A one-dimensional cluster A₃BC with contact forces

The real line holds three bosons A of mass 1, one particle B of mass 2 and one particle C of mass 1. H = Σpᵢ²/2mᵢ + Σgᵢⱼδ(xᵢ − xⱼ) over ten pairs (ħ = 1), where g(AA) = 1, g(AB) = −1, g(AC) = −4 and g(BC) = 1. Is A₃BC stable, and where is the bottom E of its spectrum?

Decimal bounds, including those on the margin of stability, are rounded outwards (lower ones down, upper ones up). Percentages come from the printed bounds.

A pair of reduced mass μ has the cusp exp(−κ|x|), with κ = −μg: κ(AA) = −1 × 1/2 = −1/2, κ(AB) = 1 × 2/3 = 2/3, κ(AC) = 4 × 1/2 = 2 and κ(BC) = −1 × 2/3 = −2/3. So AB is bound at −½ × 2/3 × 1 = −1/3 and AC is bound at −½ × 2 × 4 = −4.

Hall–Post: the internal kinetic energy is the sum of the pairs' relative ones with weights (mᵢ + mⱼ)/6, and each weight divides that pair's energy. Dropping the AA and BC repulsion leaves E ≥ −3 × (1/3)/(1/2) − 3 × 4/(1/3) = −38.

Barta: E is at least the least Hψ/ψ of any positive ψ. The product ψ of the ten cusps cancels every δ, and decays in each gap at the rate a = Σκ of the pairs spanning it. With vᵢ = −∂ᵢ ln ψ/mᵢ, the ten orderings up to reflection have
ordering | a | v | Hψ/ψ = −Σ½mv² | probability, rounded to sum to 1
AAABC | 5/3, 13/3, 8, 16/3 | −5/3, −8/3, −11/3, 4/3, 16/3 | −83/3 | 0.0086
AAACB | 5/3, 13/3, 8, 4/3 | −5/3, −8/3, −11/3, 20/3, 2/3 | −103/3 | 0.0344
AABAC | 5/3, 13/3, 3, 16/3 | −5/3, −8/3, 2/3, −7/3, 16/3 | −67/3 | 0.0230
AABCA | 5/3, 13/3, 3, 5/3 | −5/3, −8/3, 2/3, 4/3, 5/3 | −23/3 | 0.0734
AACAB | 5/3, 13/3, 5/3, 4/3 | −5/3, −8/3, 8/3, 1/3, 2/3 | −9 | 0.1651
AACBA | 5/3, 13/3, 5/3, 5/3 | −5/3, −8/3, 8/3, 0, 5/3 | −89/9 | 0.1321
ABAAC | 5/3, 5/3, 3, 16/3 | −5/3, 0, −4/3, −7/3, 16/3 | −173/9 | 0.0596
ABACA | 5/3, 5/3, 3, 5/3 | −5/3, 0, −4/3, 4/3, 5/3 | −41/9 | 0.1908
ACAAB | 5/3, 3, 5/3, 4/3 | −5/3, −4/3, 4/3, 1/3, 2/3 | −11/3 | 0.2385
BAAAC | 4/3, 5/3, 3, 16/3 | −2/3, −1/3, −4/3, −7/3, 16/3 | −55/3 | 0.0745
The least value, in AAACB, proves E ≥ −103/3 ≥ −34.3334. The probabilities go as 1/Πa, and averaging with their unrounded values gives E ≤ −9.5424.

The v need not be a gradient. Squaring ∂ᵢ + mᵢvᵢ proves E ≥ −max Σ½mv² whenever the separation speeds of two neighbours, before and after their exchange, add up to at least −2g: −2 for AA, 2 for AB, 8 for AC and −2 for BC. The optimum rounds to this, with v reversed and negated in mirror images.
ordering | v | Σ½mv²
AAABC | −0.82, −1.82, −2.82, 1.26, 2.97 | 11.96665
AAACB | −0.46, −1.46, −2.46, 3.94, 0.23 | 12.0121
AABAC | −1.05, −2.05, 0.41, −1.67, 3.95 | 12.0163
AABCA | −1.96, −2.96, 0.45, 0.83, 3.21 | 12.0006
AACAB | −2.21, −3.21, 0.75, 2.35, 1.17 | 12.0055
AACBA | −1.77, −2.77, 2.12, −0.26, 2.92 | 11.9809
ABAAC | −1.62, −0.18, −0.64, −1.64, 4.26 | 11.968
ABACA | −2.59, −0.3, −1.71, 1.4, 3.5 | 12.0111
ACAAB | −3.52, −1.81, 2.23, 1.23, 0.94 | 11.95975
BAAAC | −0.59, −0.03, −1.03, −2.03, 4.26 | 12.01325
In AAACB, for instance, AA has 2 × (−1) = −2, AC has 6.4 + 1.6 = 8 with AACAB and CB has −3.71 + 1.71 = −2 with AAABC. Hence E ≥ −12.0163.

For an upper bound, let the rate in a gap depend freely on the two groups that it separates: a = 2.3 for A–A₂BC, 1.8 for B–A₃C, 4.8 for C–A₃B, 4.7 for A₂–ABC, 2.7 for AB–A₂C, 3.9 for AC–A₂B and 6.8 for BC–A₃.
ordering | probability, rounded to sum to 1 | v | Σ½mv² | contacts Σga
AAABC | 0.0236 | −2.3, −2.4, −2.1, 1, 4.8 | 20.25 | 2.3 + 4.7 − 6.8 + 4.8 = 5
AAACB | 0.0630 | −2.3, −2.4, −2.1, 5, 0.9 | 21.04 | 2.3 + 4.7 − 27.2 + 1.8 = −18.4
AABAC | 0.0412 | −2.3, −2.4, 0.4, −0.9, 4.8 | 17.61 | 2.3 − 4.7 − 3.9 − 19.2 = −25.5
AABCA | 0.0859 | −2.3, −2.4, 0.4, 1.6, 2.3 | 9.610 | 2.3 − 4.7 + 3.9 − 9.2 = −7.7
AACAB | 0.1585 | −2.3, −2.4, 2, 0.9, 0.9 | 8.740 | 2.3 − 18.8 − 10.8 − 1.8 = −29.1
AACBA | 0.1241 | −2.3, −2.4, 2, 0.2, 2.3 | 10.21 | 2.3 − 18.8 + 2.7 − 2.3 = −16.1
ABAAC | 0.0716 | −2.3, −0.2, −1.2, −0.9, 4.8 | 15.33 | −2.3 − 2.7 + 3.9 − 19.2 = −20.3
ABACA | 0.1495 | −2.3, −0.2, −1.2, 1.6, 2.3 | 7.330 | −2.3 − 2.7 − 15.6 − 9.2 = −29.8
ACAAB | 0.1911 | −2.3, −1.6, 1.2, 0.9, 0.9 | 5.860 | −9.2 − 15.6 + 2.7 − 1.8 = −23.9
BAAAC | 0.0915 | −0.9, −0.9, −1.2, −0.9, 4.8 | 13.86 | −1.8 + 2.7 + 3.9 − 19.2 = −14.4
The unrounded entries give E ≤ −10.5690, and sums of 3, 8 and 24 such functions, with identical particles told apart and then symmetrized, give −10.8535, −10.9362 and −11.0002 (3.2 s).

Against E ≤ −11.0002, relative gaps are 245% for Hall–Post, 212% for Barta and 9.0% for the unrounded v, whose bound is −11.9949 (80 ms). Dropping the AA repulsion lowers that to −14.948. Dropping the BC repulsion lowers that to −12.940. Uncertified, the optimum's multipliers (and the trial state) give probability 0.143 (0.170) to ACAAB, 0.141 (0.162) to AACAB and 0.104 (0.138) to ABACA, the trial state's three likeliest orderings, while ⟨δ⟩ is 0.74 (0.94) for AA, 0.91 (1.01) for AB, 2.01 (1.89) for AC and 0.68 (0.85) for BC.

The same bound on the fragments gives thresholds of at least −10.9184 for B + A₃C, at least −8.2477 for A + A₂BC, at least −8.0285 for AB + A₂C, at least −4.5359 for AC + A₂B, at least −4.1048 for A₂ + ABC, at least −0.6572 for C + A₃B and 0 for BC + A₃. So A₃BC is stable, by at least 0.0818, or about 0.74% of |E|.